Weighted cluster bounds for the Hubbard model on the checkerboard lattice at n = 1

Spin-½ electrons move on an infinite two-dimensional lattice with sites A and B in each cell. Each cell's bonds, with the far end's cell offset in brackets, are of two types:
  α (sides): A–B, A–B(1,0), B–A(0,1), A–B(1,−1)
  β (diagonals): A–A(1,0), B–B(0,1)
Each site has six bonds.

  H = −Σ_bonds t T_ij + Σ_sites U d_i,

with T_ij = Σ_σ (c†_iσ c_jσ + h.c.), n_i = n_i↑ + n_i↓ and d_i = n_i↑ n_i↓. Here t = 1 and U = 5. There is n = 1 electron per site, and e is the ground-state energy per site. How well do clusters of 2 to 8 sites, and stars, bound e from below?

Bounds are rounded outwards (lower ones down, upper ones up), and levels are rounded down unless marked “about”. Unless stated otherwise, gaps and percentages come from the printed numbers.

Single bonds. Sharing each site's terms equally among its bonds writes H as a sum of two-site operators h.
  α, 4 per cell: h = −T_12 + (5/6)(d_1 + d_2). Its covalent and even ionic singlets form [[0, −2], [−2, 5/6]]. With N = 0 to 4 electrons the lowest levels are 0, −1, 5/12 − (1/12)√601 ≥ −1.6263, −1/6 and 5/3.
  β, 2 per cell: the same h as α.
The minima add, so e ≥ [4 × (−1.6263) + 2 × (−1.6263)]/2 = −4.8789.

Stars. Give each site its own terms, with μ = 2.5, and half of each of its bonds. Its neighbours then enter through a single orbital 2, with hopping ½√(Σt²).
  Σt² = 6 × 1², so h = −√1.5 T_12 + 5 d_1 − 2.5 n_1, with lowest levels 0, −3, −4, −3 and 0 for N = 0 to 4.
So e ≥ [2 × (−4.0000) + 2.5 × 2]/2 = −1.5000.

Upper bounds come from trial states. Uncorrelated sites, filled at random so as to minimize just the on-site terms, have energy 0. A Hartree–Fock state in a doubled cell (local spins up to 0.28, hardly any net spin) gives e ≤ −0.7933. Separate strips holding 7/9 of the bonds, in matrix-product states of bond dimension 120, give e ≤ −0.7725. A gap is the distance from a lower bound to −0.7933, relative to the energy 0.7933 gained over the uncorrelated sites.

Anderson's clusters. Averaging a ground state over the lattice's symmetries keeps its energy and gives equivalent terms equal means. All sites are equivalent. So if a cluster operator h has the same total coefficient, for each type of term, as one cell of H − μ Σ n_i, then 2e − 2μ = ⟨h⟩, which is at least the lowest level λ of h over all sectors of particle number and Sᶻ. Each bound has its own best μ, and a cluster's means refer to a mixture of the lowest states of h with the right density. The table gives the lower bound on e when each total is shared equally, and when the shares are optimized. Sites are named by position, so B10 is site B of cell (1,0).
row | sites | shape | bonds | largest sector | equal weights | optimized | gap | seconds
(a) | A01 B10 A11 | triangle | 2α 1β | 9 | −2.0566 | −2.0566 | 159% | <0.1
(b) | A01 B10 A11 B11 | complete graph | 4α 2β | 36 | −1.3074 | −1.3074 | 65% | <0.1
(c) | A01 B01 B10 A11 B11 | four triangles, one dangling site | 5α 2β | 100 | −1.6557 | −1.2982 | 64% | 0.2
(d) | A01 B01 A02 B10 A11 B11 | four triangles, 4-ring | 7α 2β | 400 | −1.8931 | −1.2919 | 63% | 0.4
(e) | A01 A02 B10 A11 B11 A12 | five triangles | 6α 3β | 400 | −1.4930 | −1.2880 | 62% | 0.5
(f) | A01 A02 B10 A11 B11 A12 B12 | eight triangles | 8α 4β | 1225 | −1.2175 | −1.1660 | 47% | 0.9
(g) | A01 B01 A02 B10 A11 B11 A12 B12 | eight triangles, 4-ring | 10α 4β | 4900 | −1.4506 | −1.1635 | 47% | 11
With equal weights (c), (d), (e) and (g) each lose to some smaller cluster. Optimized, (f) with 7 sites beats every equal-weight row.

Number the sites as listed, from 1. Row (c) has bonds α 12 13 15 34 45, β 14 35. Its optimized weights, at μ = 3.88, round to
  h = −0.12 T_12 − 1.98(T_13 + T_15)/2 − 1.9(T_34 + T_45)/2 − 1.14 T_14 − 0.86 T_35 + 3.57 d_1 + 3.75(d_3 + d_5)/2 + 2.68 d_4 − 2.52 n_1 − 3.13(n_3 + n_5)/2 − 2.11 n_4.
With 0, 1, 2, … electrons the lowest levels are about 0.00, −4.96, −9.34, −9.86, −10.353, −10.357, −10.357, −10.15, −8.98, −7.56, −5.52. The proved minimum gives e ≥ [−10.3568 + 3.88 × 2]/2 = −1.2984. A separate certificate, not shown, has less rounded coefficients, and its own minimum over all particle numbers gives −1.2982.

Row (d) has bonds α 12 14 16 23 36 45 56, β 15 46. Its optimized weights, at μ = 3.79, round to
  h = −0.2(T_12 + T_36)/2 − 1.9(T_14 + T_56)/2 − 0.99 T_16 − 0.91 T_45 − 2(T_15 + T_46)/2 + 5.74(d_1 + d_6)/2 + 4.26(d_4 + d_5)/2 − 4.13(n_1 + n_6)/2 − 3.45(n_4 + n_5)/2.
The levels are about 0.00, −4.81, −9.11, −9.65, −10.158, −10.162, −10.167, −10.167, −10.162, −9.89, −8.58, −6.97, −5.16. The proved minimum gives e ≥ [−10.1673 + 3.79 × 2]/2 ≥ −1.2937. A separate certificate with less rounded coefficients gives −1.2919.

Row (e) has bonds α 13 15 25 34 45 56, β 14 26 35. Its optimized weights, at μ = 3.49, round to
  h = −1.8(T_13 + T_34)/2 − 1.92(T_15 + T_45)/2 − 0.28(T_25 + T_56)/2 − 0.82 T_14 − 0.01 T_26 − 1.17 T_35 + 3.45(d_1 + d_4)/2 + 0.05(d_2 + d_6)/2 + 2.55 d_3 + 3.95 d_5 − 2.61(n_1 + n_4)/2 − 0.04(n_2 + n_6)/2 − 1.83 n_3 − 2.5 n_5.
The levels are about 0.00, −4.71, −8.80, −9.21, −9.514, −9.551, −9.559, −9.549, −9.534, −9.10, −7.86, −6.36, −3.96. The proved minimum gives e ≥ [−9.5593 + 3.49 × 2]/2 ≥ −1.2897. A separate certificate with less rounded coefficients gives −1.2880.

Row (f) has bonds α 13 15 25 27 34 45 56 67, β 14 26 35 57. In its certificate, at μ = 3.44, h is the sum over rows of the coefficient times the average of the operators.
operators | equal share | mean at equal shares (uncertified) | optimized coefficient, rounded
T_ij on α bonds, total −4:
  T_13, T_27, T_34, T_67 | 1/2 | 0.63 | −1.67
  T_15, T_25, T_45, T_56 | 1/2 | 0.56 | −2.33
T_ij on β bonds, total −2:
  T_14, T_26 | 1/2 | 0.63 | −0.84
  T_35, T_57 | 1/2 | 0.56 | −1.16
d_i, total 10:
  d_1, d_2, d_4, d_6 | 4/7 | 0.11 | 3.57
  d_3, d_7 | 2/7 | 0.11 | 1.78
  d_5 | 1/7 | 0.14 | 4.65
n_i, total −6.88:
  n_1, n_2, n_4, n_6 | 4/7 | 1.01 | −2.67
  n_3, n_7 | 2/7 | 1.01 | −1.34
  n_5 | 1/7 | 0.97 | −2.87
The levels are about 0.00, −3.77, −6.33, −7.76, −9.08, −9.15, −9.211, −9.215, −9.199, −8.77, −8.13, −7.49, −6.85, −6.20, −3.76. The proved minimum gives e ≥ [−9.2146 + 3.44 × 2]/2 = −1.1673. A separate certificate with less rounded coefficients gives −1.1660. Equal weights let ⟨T_14⟩ exceed ⟨T_35⟩ by 0.07, and the optimum brings both to about 0.60.

Reweighting (f) gains 0.0515, or 12% of its gap at equal weights. By the unrounded bounds of separate runs, reweighting only n_i gives 2% of that gain, only d_i gives under 1% and only T_ij gives under 1%. Reweighting all but n_i gives 1%, all but d_i gives 9% and all but T_ij gives 30%.

The gap 0.3727 of (f) splits among the terms of H by the difference of their uncertified means:
term | coefficient per site | mean in the bound | in the best trial state | part of the gap
T_ij on α bonds | −2 | 0.5982 | 0.4924 | 0.212
T_ij on β bonds | −1 | 0.5981 | 0.6611 | −0.063
d_i | 5 | 0.1257 | 0.1705 | 0.224

Result: −1.1635 ≤ e ≤ −0.7933, a gap of 47%. The lower bound comes from row (g), by a separate certificate that is not shown.